Handy–Bessis bounds for a superconducting island with Josephson energy −30 cos φ − 2 cos 3φ − 3 cos 4φ

A superconducting island has H = 4n² + V in units of its charging energy e²/2C, with V = −30 cos φ − 2 cos 3φ − 3 cos 4φ. The phase φ has period 2π, and n = −i d/dφ counts Cooper pairs, with no cut-off. V has a local minimum of −35.0 at φ = 0; a local maximum of 29.0 at φ = π. Bound the lowest level, E₀.

Bounds, including derived ones, are rounded outwards (lower ones down, upper ones up). Widths come from the printed numbers.

The lowest state has no node, so cₜ = ∫ψ cos tφ dφ are the moments of a positive measure. For a test function h, (H − E)h = R with
  R = −4h″ + (−30 cos φ − 2 cos 3φ − 3 cos 4φ − E)h.
At E = E₀, ∫Rψ dφ = 0. Taking h = cos tφ gives
  −1.5cₜ₊₄ − cₜ₊₃ − 15cₜ₊₁ + [4t² − E]cₜ − 15cₜ₋₁ − cₜ₋₃ − 1.5cₜ₋₄ = 0
With c₀ = 1, in terms of E, c₁, c₂ and c₃,
  c₄ = (−E − 30c₁ − 2c₃)/3
  c₅ = (−90 + 2E + 84c₁ − 6Ec₁ − 96c₂ − 5c₃)/9
  c₆ = (180 − 4E − 456c₁ + 12Ec₁ + 453c₂ − 18Ec₂ − 260c₃)/27
  c₇ = (−414 + 278E + 8931c₁ − 24Ec₁ − 1716c₂ + 36Ec₂ + 3004c₃ − 54Ec₃)/81
  c₈ = (24885 − 4552E + 54E² − 144384c₁ + 3288Ec₁ + 29352c₂ − 72Ec₂ − 14000c₃ + 216Ec₃)/243

Their Toeplitz matrix must be positive. Where that fails, some h has R > 0, which the integral above forbids at E₀. At E = −30,
  h = 2 + cos 2φ
  h″ = −4 cos 2φ
  R = 60 − 76 cos φ + 44.5 cos 2φ − 19 cos 3φ − 6 cos 4φ − cos 5φ − 1.5 cos 6φ
R is positive, with minimum 1.0 at φ = 0. As h > 0 too, the local energy E + R/h exceeds E, and E₀ > −30 (Barta).
At E = −23.9,
  h = 41.6 + 41 cos φ + 32 cos 2φ + 6 cos 3φ + 6 cos 4φ + cos 6φ
  h″ = −41 cos φ − 128 cos 2φ − 54 cos 3φ − 96 cos 4φ − 36 cos 6φ
  R = 364.24 − 631.1 cos φ + 481.3 cos 2φ − 356.3 cos 3φ + 271.6 cos 4φ − 198.5 cos 5φ + 113.9 cos 6φ − 30 cos 7φ − 9 cos 8φ − cos 9φ − 1.5 cos 10φ
R is positive, with minimum 2.4 at φ ≈ ±0.675. Also h > 0, so E₀ > −23.9.
At E = −21,
  h = −15 cos φ − 3 cos 2φ − 2 cos 3φ − cos 4φ
  h″ = 15 cos φ + 12 cos 2φ + 18 cos 3φ + 16 cos 4φ
  R = 228.5 − 323 cos φ + 163.5 cos 2φ − 31.5 cos 3φ − 40 cos 4φ + 40.5 cos 5φ + 6.5 cos 6φ + 4 cos 7φ + 1.5 cos 8φ
R is positive, with minimum 4.1 at φ ≈ ±0.488. Here h changes sign at φ ≈ ±1.35. Kept only where h < 0, so that hR < 0, the test function is a trial state of energy below E, so E₀ < −21.
At E = −23.4,
  h = −21.4 − 67 cos φ − 20 cos 2φ − 10 cos 3φ − 5 cos 4φ − cos 6φ
  h″ = 67 cos φ + 80 cos 2φ + 90 cos 3φ + 80 cos 4φ + 36 cos 6φ
  R = 521.74 − 853.8 cos φ + 465.5 cos 2φ − 74.7 cos 3φ − 155.8 cos 4φ + 210.5 cos 5φ − 127.4 cos 6φ + 35 cos 7φ + 7.5 cos 8φ + cos 9φ + 1.5 cos 10φ
R is positive, with minimum 1.1 at φ ≈ ±0.410. Here h changes sign at φ ≈ ±1.72, so E₀ < −23.4.
The table has the best bounds found as more moments are used, each with an exactly checked h. Diagonalization guides the search for E. The interval's width is relative to the first excitation energy, E₁ − E₀ ≈ 17.4.

moments up to | largest parity block | E₀ | width | seconds
harmonic 4 | 3 | [−35.1, 29.4] | 3.7 | 0.02
harmonic 6 | 4 | [−28.5, −13.5] | 0.86 | 0.02
harmonic 8 | 5 | [−24.9, −21.9] | 0.17 | 0.03
harmonic 10 | 6 | [−23.85, −23.49] | 0.021 | 0.05
harmonic 12 | 7 | [−23.696, −23.660] | 0.0021 | 0.07
harmonic 14 | 8 | [−23.6794, −23.6767] | 1.6×10⁻⁴ | 0.08
harmonic 16 | 9 | [−23.67818, −23.67801] | 9.8×10⁻⁶ | 0.1
harmonic 20 | 11 | [−23.6780954, −23.6780949] | 2.9×10⁻⁸ | 0.2

E₀ is concave in the coefficient of cos φ in V, with slope ⟨cos φ⟩. The same method gives E₀ ≥ −25.468699 at −32 and E₀ ≥ −21.894026 at −28. The chords to E₀ ≤ −23.6780949 at −30 put ⟨cos φ⟩ in [0.8920, 0.8954], and diagonalization gives 0.8937.

Let E* be the lowest level for V = −30 cos φ − cos 3φ − 3 cos 4φ. With test functions h,
  R = −4h″ + (−30 cos φ − cos 3φ − 3 cos 4φ − E)h
  −1.5cₜ₊₄ − 0.5cₜ₊₃ − 15cₜ₊₁ + [4t² − E]cₜ − 15cₜ₋₁ − 0.5cₜ₋₃ − 1.5cₜ₋₄ = 0
  c₄ = (−E − 30c₁ − c₃)/3
  c₅ = (−90 + E + 54c₁ − 6Ec₁ − 93c₂ − 8c₃)/9
  c₆ = (90 − E − 333c₁ + 6Ec₁ + 354c₂ − 18Ec₂ − 262c₃)/27
At E = −23.5,
  h = 51 + 48 cos φ + 40 cos 2φ + 5 cos 3φ + 7 cos 4φ + cos 6φ
  h″ = −48 cos φ − 160 cos 2φ − 45 cos 3φ − 112 cos 4φ − 36 cos 6φ
  R = 465.5 − 841 cos φ + 699.5 cos 2φ − 531 cos 3φ + 360.5 cos 4φ − 212 cos 5φ + 105 cos 6φ − 26 cos 7φ − 10.5 cos 8φ − 0.5 cos 9φ − 1.5 cos 10φ
R is positive, with minimum 1.9 at φ ≈ ±0.689. Also h > 0, so E* > −23.5.
At E = −23.1,
  h = −29.5 − 64 cos φ − 25 cos 2φ − 9 cos 3φ − 5 cos 4φ − cos 6φ
  h″ = 64 cos φ + 100 cos 2φ + 81 cos 3φ + 80 cos 4φ + 36 cos 6φ
  R = 290.55 − 445.9 cos φ + 188.5 cos 2φ + 44.1 cos 3φ − 180 cos 4φ + 198.5 cos 5φ − 125.1 cos 6φ + 31 cos 7φ + 7.5 cos 8φ + 0.5 cos 9φ + 1.5 cos 10φ
R is positive, with minimum 1.7 at φ ≈ ±0.309. Here h changes sign at φ ≈ ±1.84, so E* < −23.1.
Moments up to harmonic 20 put E* in [−23.2995981, −23.2995977], and E* − E₀ in [0.3784968, 0.3784977].